Closed-form bounds for a C₂₂H₁₆ hydrocarbon with four hexagons in the Hubbard model

The molecule is C₂₂H₁₆, with the SMILES C=C1C=CC2=C3C(=CC=C2)C=C(C=CC2=CC=CC=C2)C=C13. Its 22 carbons, numbered in that order, have one π orbital each, and the 25 bonds are 1–2–…–10, 11–12–…–20, 21–22, 2–22, 5–10, 6–22, 7–11, 12–21 and 15–20. The Hamiltonian is H = −t Σ hᵢⱼ + U Σ nᵢ↑nᵢ↓, where hᵢⱼ = Σσ (c†ᵢσ cⱼσ + h.c.) hops along a bond. Here t = 1 and U = 6, so energies are in units of t.

We bracket E₀, the lowest energy of this finite lattice model with 22 π electrons, from the bond graph and its spectrum. Working figures are rounded, while bounds come from interval arithmetic.

Bounds are rounded outwards (lower ones down, upper ones up), and working figures to the nearest. Gaps and percentages come from the printed bounds.

The graph is bipartite, with the 11 atoms 1, 3, 5, 7, 9, 12, 14, 16, 18, 20 and 22 on one sublattice and 11 on the other, so by Lieb's theorem the ground state has spin 0. Its adjacency matrix A has no zero eigenvalues, and the eigenvalues are ±x, where y = x² solves y¹¹ − 25y¹⁰ + 265y⁹ − … − 36 = 0. So x = 2.4974, 2.1602, 1.8901, 1.8422, 1.4524, 1.1899, 1.1073, 1 (twice), 0.5287 and 0.3157. Dropping the repulsion gives E₀ ≥ −2Σx ≥ −29.968.

At half filling the repulsion equals 3Σ(nᵢ − 1)². Give each atom all of its repulsion and half of each hop. Its d neighbours act as one orbital with hopping √d/2, so that star's lowest energy is 1.5 − √(2.25 + d). With one of degree 1, 14 of degree 2 and seven of degree 3, E₀ ≥ −0.3028 − 14×0.5616 − 7×0.7913 = −13.7043.

Langer and Mattis's bound splits H − 33 by spin, into two copies of Tσ + 1.5Σsᵢ(nᵢσ − ½), where Tσ is one spin's hopping and sᵢ = 2nᵢ,−σ − 1 = ±1 is conserved. With s the diagonal matrix of those signs, each is at least −½tr√(A² + 2.25 − 1.5(As + sA)). Changing sign on one sublattice reverses only the last term, so by concavity it can be dropped:
E₀ ≥ 33 − tr√(A² + 2.25) ≈ 33 − 2(2.9132 + 2.6299 + 2.4130 + 2.3756 + 2.0879 + 1.9146 + 1.8644 + 2×1.8028 + 1.5904 + 1.5329) = −12.8550, and the certified bound is E₀ ≥ −12.856.

Counting closed walks avoids the eigenvalues. From tr A² = 50, Jensen's inequality gives E₀ ≥ 33 − 22√(25/11 + 2.25) ≥ −13.787. The graph has 25 bonds, 35 two-bond paths, 48 three-bond paths, seven three-armed stars and four 6-cycles, so tr A⁴ = 2×25 + 4×35 = 190 and tr A⁶ = 2×25 + 12×35 + 6×48 + 12×7 + 12×4 = 890. The Gauss rule with these moments of y = x² has nodes at the roots of y² − 6y + 5, 1.000 and 5.000, with weights 15.000 and 7.000. It can only overestimate √(y + 2.25), whose fourth derivative is negative, so E₀ ≥ −12.890, which recovers 96% of the 0.931 that Jensen lost.

For upper bounds, let the two spins fill the negative levels of −A with opposite staggered potentials ±Δ. At Δ = 2.6, with ω = √(x² + Δ²), each eigenvalue ±x contributes −x²/ω to the hopping energy and Δ/ω to the total staggered moment.

x | eigenvalues | ω | x²/ω | Δ/ω
2.4974 | 2 | 3.6051 | 1.7301 | 0.7212
2.1602 | 2 | 3.3803 | 1.3805 | 0.7692
1.8901 | 2 | 3.2144 | 1.1114 | 0.8089
1.8422 | 2 | 3.1865 | 1.0650 | 0.8159
1.4524 | 2 | 2.9782 | 0.7083 | 0.8730
1.1899 | 2 | 2.8593 | 0.4952 | 0.9093
1.1073 | 2 | 2.8260 | 0.4339 | 0.9200
1.0000 | 4 | 2.7857 | 0.3590 | 0.9333
0.5287 | 2 | 2.6532 | 0.1054 | 0.9799
0.3157 | 2 | 2.6191 | 0.0381 | 0.9927

The hopping energy is −15.5718, and the moment per atom is m = 0.87788. Each atom's double occupancy is (1 − mᵢ²)/4, and uneven moments only lower the total, so this spin-density wave's repulsion is at most 33(1 − m²) ≈ 7.5678, and E₀ ≤ −8.004. A self-consistent unrestricted determinant reaches −8.027, with |n↑ − n↓| = 0.95 (1), 0.89 (3, 4, 8, 9, 10, 11, 13, 14, 16, 17, 18, 19, 20, 21), 0.85 (6) and 0.84 (2, 5, 7, 12, 15, 22) on the atoms in brackets.

A product of singlets puts the six-electron ground state on the hexagons {5, 6, 7, 8, 9, 10} and {15, 16, 17, 18, 19, 20} (at most −2.6485 each) and the two-electron one on 1–2, 3–4, 11–12, 13–14 and 21–22 (3 − √13 = −0.6056 each). The other eight bonds average to zero, so E₀ ≤ −8.324.

With the product of singlets, −12.856 ≤ E₀ ≤ −8.324, a gap of 54% of that state's binding energy from separate atoms. Redoing the closed-form constructions at other U, with Δ retuned (to 0, the free determinant, for U ≤ 1), gives:

U | E₀ ≥ | ≤ spin-density wave | ≤ product of singlets | gap to the best of these
0.5 | −27.394 | −27.217 | −23.378 | 0.65%
1 | −25.148 | −24.467 | −21.009 | 2.8%
2 | −21.450 | −18.970 | −16.999 | 13%
4 | −16.246 | −11.480 | −11.479 | 42%
8 | −10.530 | −6.107 | −6.456 | 63%
16 | −5.925 | −3.106 | −3.351 | 77%